The mixture A₂B in a three-dimensional trap, with Gaussian forces

Two bosons A of mass 1 and one particle B of mass 4 move in ℝ³, each with p²/2m + ½mx² (ħ = ω = 1). A pair at distance r has V = 0 for AA and V = −1.5 exp(−r²) for AB. E is the ground-state energy.

Bounds, including those on the pairs' levels, are rounded outwards (lower ones down, upper ones up); a tiny safety margin can shift even round values. The gap and percentages come from the printed numbers.

The total mass is 2 + 4 = 6. Post's identity makes H − 3/2 a sum of pair terms ½wp² + ½kr² + V, with k = mm′/6 and w = (m + m′)²/(6mm′). Bazley's projection certifies their levels.
pair | number | k | w | √(wk) | first order | level ≥
AA | 1 | 1/6 | 2/3 | 0.3333 | 0.5000 + 0 | 0.4999
AB | 2 | 2/3 | 25/24 | 0.8333 | 1.2500 − 0.4444 | 0.7359
So E ≥ 1.5 + 0.4999 + 2 × 0.7359 = 3.4717.

The internal kinetic energy of A₂ can be reshared, since any normalized mix of pᵢ − P/N, pⱼ − P′/N′ and two species' relative momentum is conjugate to r, with P and P′ their total momenta. A share s from N bosons of total mass M gives like pairs w = 4s/M, and n unlike pairs √w = Σ√(s(N − 1)²/Mn) + √((M + M′)²/6MM′n). A gives 0.21 (was 1/3) to AA and 0.79 (was 2/3) to AB (0.24 s to optimize).
pair | w, rounded down | √(wk) | first order | level ≥
AA | 0.21 × 2 ≥ 0.42000 | 0.26458 | 0.3969 + 0 | 0.3968
AB | [√(0.79 × 1/4) + √(3/8)]² ≥ 1.1167 | 0.8628 | 1.2942 − 0.4317 | 0.7963
Now E ≥ 1.5 + 0.3968 + 2 × 0.7963 = 3.4894.

From above take exp(−½Σar²), with a = 0.17 for AA and 0.91 for AB. A pair has ⟨r²⟩ = (3/2)R and ⟨exp(−r²)⟩ = (1 + R)^(−3/2), where R is its resistance in a network of conductances a. Modes within A have stiffness 2 × 0.17 + 1 × 0.91 = 1.25. Energies are rounded up.
pair | R | (3/4)a(1/m + 1/m′) | (3/4)kR | ⟨V⟩ | all such pairs
AA | 2/1.25 ≈ 1.600 | 0.25500 | 0.20000 | 0 | 0.45500
AB | (1/2)/1.25 + 1/1.820 ≈ 0.94945 | 0.85313 | 0.47473 | −0.55109 | 1.55354
With the centre of mass, E ≤ 3.5086.

So 3.4894 ≤ E ≤ 3.5086. The gap 0.0192 is 1.7% of the trial state's Σ|⟨V⟩| = 1.10, and resharing closed 48% of Post's. Gaussians of the unrounded widths overshoot the reshared levels by totals of 0.0001 for AA and 0.0189 for AB, leaving 0.0002 for the trial state's extra kinetic energy and rounding.

Changing only AB gives:
V for AB | A's share to AB | Post | reshared | upper
1.5 exp(−r²) | 0.55 | 5.257 | 5.266 | 5.303
−0.75 exp(−r²) | 0.73 | 4.020 | 4.024 | 4.031
−3 exp(−r²) | 0.87 | 2.179 | 2.250 | 2.297